Cutting a 12-site piece of the triangular lattice into fragments: lower bounds in the Hubbard model

The sites, with one orbital each, lie on a triangular grid:

 1   2
   3   4   5   6
     7   8   9  10  11
                  12

The 20 nearest-neighbour bonds are 1–2–3–4–5–6, 7–8–9–10–11–12, 1–3, 2–4, 3–7, 4–7, 4–8, 5–8, 5–9, 6–9, 6–10 and 10–12. The Hamiltonian is H = −t Σ hᵢⱼ + U Σ nᵢ↑nᵢ↓, where hᵢⱼ = Σσ (c†ᵢσ cⱼσ + h.c.) hops along a bond. Here t = 1 and U = 2, so energies are in units of t.

We bound E₀, the lowest energy of this finite lattice model with 13 electrons, using interacting pieces of at most six sites.

Bounds are rounded outwards (lower ones down, upper ones up, after a tiny safety margin that can shift even round values), unless marked “about”. Gaps and percentages come from the printed numbers.

From above, the best determinant found gives −9.726 and a Lanczos vector of spin 1/2 over 731,808 determinants gives E₀ ≤ −10.399, with a hopping energy of −16.0. For a lower bound, put xᵢ = nᵢ − 1 and qᵢ = xᵢ²/2. Since Σxᵢ = 1, the on-site terms equal 2Σqᵢ + 1, and any multiple μ(Σxᵢ − 1) can be subtracted. If H is cut into pieces, E₀ is at least the sum of their lowest eigenvalues, each taken over all electron numbers N and spins S (Anderson's bound).

Start with the bonds. Each term is shared equally among those of the 20 pieces that contain it. Here μ = 2.4, which leaves a constant of 3.4. Like pieces share a row.

piece | how many | N, S | energy ≥
−h₁₂ + q₁ + (2/3)q₂ − 1.2x₁ − 0.8x₂ | 1 | 2, 0 | −1.653
−h₁₃ + q₁ + 0.5q₃ − 1.2x₁ − 0.6x₃ | 3 | 2, 0 | −1.721
−h₂₃ + (2/3)q₂ + 0.5q₃ − 0.8x₂ − 0.6x₃ | 6 | 2, 0 | −1.737
−h₂₄ + (2/3)q₂ + 0.4q₄ − 0.8x₂ − 0.48x₄ | 2 | 2, 0 | −1.771
−h₃₄ + 0.5q₃ + 0.4q₄ − 0.6x₃ − 0.48x₄ | 3 | 2, 0 | −1.791
−h₅₈ + 0.5(q₅ + q₈) − 0.6(x₅ + x₈) | 4 | 2, 0 | −1.766
−h₁₁,₁₂ + q₁₁ + q₁₂ − 1.2(x₁₁ + x₁₂) | 1 | 3, 1/2 | −1.701

So E₀ ≥ 3.4 − 1.653 − 3×1.721 − 6×1.737 − 2×1.771 − 3×1.791 − 4×1.766 − 1.701 = −31.518. The pieces' ground states disagree: ⟨q₁₁⟩ is 0.220 in {10, 11} but 0.250 in {11, 12} (the symmetry-averaged trial state has 0.169). Moving a little of a term to the piece where it contributes the higher energy raises the sum.

The next table tunes the shares, then adds a free-electron piece that spans the whole graph (its minimum is −Σ|one-electron levels|), and then lets overlapping pieces trade terms Sᵢ·Sⱼ, xᵢxⱼ and longer hops that cancel in the sum. Each entry has its own tuned μ. A piece that lies inside a larger one is dropped.

pieces | how many | sites in each | equal | tuned | free piece | trades | gap/hopping energy | seconds
bonds | 20 | 2 | −31.48 | −31.17 | −13.90 | −13.90 | 22% | 1.9
stars (a site and its neighbours) | 6 | 5–6 | −13.19 | −11.91 | −11.58 | −11.11 | 4.4% | 8.9
connected triples | 34 | 3 | −21.13 | −14.63 | −12.48 | −12.44 | 13% | 8.5
triangles | 9 | 3 | −16.18 | −14.98 | −12.48 | −12.47 | 13% | 1.4
connected sets of four | 57 | 4 | −20.09 | −12.47 | −11.88 | −11.66 | 7.9% | 100
fused triangles (joined in pairs where they share a bond) | 8 | 3–4 | −13.84 | −12.74 | −11.90 | −11.75 | 8.4% | 2.3

For the stars, the three steps remove 46%, 12% and 17% of the equal shares' gap. Without the free piece, the tuned bonds do worse than simply dropping U, which gives about −16.76.

Here is a whole certificate on the stars, with the shares from the column “free piece” rounded. Here μ = 0.8, which leaves a constant of 1.8. A piece's slack is its mean in the trial state less its bound.

piece | copies | N, S | energy ≥ | slack
−0.78h₁₂ − 0.68h₁₃ − 0.57h₂₃ − 0.4h₂₄ − 0.33h₃₄ − 0.14h₃₇ − 0.05h₄₇ + 2q₁ + 1.73q₂ + 1.15q₃ + 0.63q₄ + 0.15q₇ − 0.68x₁ − 0.52x₂ − 0.35x₃ + 0.06x₄ | 1 | 5, 1/2 | −1.658 | 0.159
−0.15h₂₃ − 0.17h₂₄ − 0.29(h₃₄ + h₄₈) − 0.51h₃₇ − 0.25h₄₅ − 0.53h₄₇ − 0.19h₅₈ − 0.4h₇₈ + 0.27q₂ + 0.85q₃ + 1.16q₄ + 0.49q₅ + 1.79q₇ + 0.89q₈ − 0.07x₂ − 0.22x₃ − 0.45x₄ − 0.16x₅ − 0.65x₇ − 0.27x₈ | 1 | 6, 0 | −1.485 | 0.283
−0.04(h₄₅ + h₄₈) − 0.03h₅₆ − 0.06(h₅₈ + h₈₉) − 0.05h₅₉ − 0.02h₆₉ + 0.06q₄ + 0.22q₅ + 0.03q₆ + 0.16q₈ + 0.14q₉ − 0.05x₅ − 0.04x₈ − 0.02x₉ | 1 | 5, 1/2 | −0.152 | 0.041
−0.08h₄₅ − 0.02h₄₇ − 0.11(h₄₈ + h₅₈) − 0.09h₅₉ − 0.07h₇₈ − 0.15h₈₉ + 0.15q₄ + 0.22q₅ + 0.06q₇ + 0.6q₈ + 0.28q₉ − 0.05x₅ + 0.01x₇ − 0.17x₈ − 0.04x₉ | 1 | 5, 1/2 | −0.331 | 0.095
−0.52h₅₆ − 0.14h₅₈ − 0.39h₅₉ − 0.55(h₆₉ + h₆,₁₀) − 0.24h₈₉ − 0.49h₉,₁₀ + 1.07q₅ + 1.92q₆ + 0.35q₈ + 1.57q₉ + 0.91q₁₀ − 0.16x₅ − 0.59x₆ − 0.42x₉ − 0.07x₁₀ | 1 | 6, 0 | −1.509 | 0.245
−0.02h₆₉ − 0.1h₆,₁₀ − 0.08h₉,₁₀ − 0.83(h₁₀,₁₁ + h₁₀,₁₂) − 0.91h₁₁,₁₂ + 0.05q₆ + 0.01q₉ + 1.09q₁₀ + 2(q₁₁ + q₁₂) − 0.02x₆ − 0.01x₉ − 0.55x₁₀ − 0.71(x₁₁ + x₁₂) | 1 | 5, 1/2 | −1.771 | 0.083
−0.22h₁₂ − 0.32h₁₃ − 0.28h₂₃ − 0.43(h₂₄ + h₉,₁₀) − 0.38h₃₄ − 0.35(h₃₇ + h₆,₁₀) − 0.63h₄₅ − 0.4h₄₇ − 0.56h₄₈ − 0.45h₅₆ − 0.5h₅₈ − 0.47h₅₉ − 0.41h₆₉ − 0.53h₇₈ − 0.55h₈₉ − 0.17(h₁₀,₁₁ + h₁₀,₁₂) − 0.09h₁₁,₁₂ − 0.12x₁ − 0.21x₂ − 0.23x₃ − 0.41x₄ − 0.38x₅ − 0.19x₆ − 0.16x₇ − 0.32x₈ − 0.31x₉ − 0.18x₁₀ − 0.09(x₁₁ + x₁₂) | 1 | free | −6.496 | 0.296

So E₀ ≥ 1.8 − 1.658 − 1.485 − 0.152 − 0.331 − 1.509 − 1.771 − 6.496 = −11.602. The slacks add up to 1.202, which is this certificate's gap up to rounding, and 25% of that lies in the free piece. The best entry in the table of all the cuts gives −11.11 ≤ E₀ ≤ −10.399.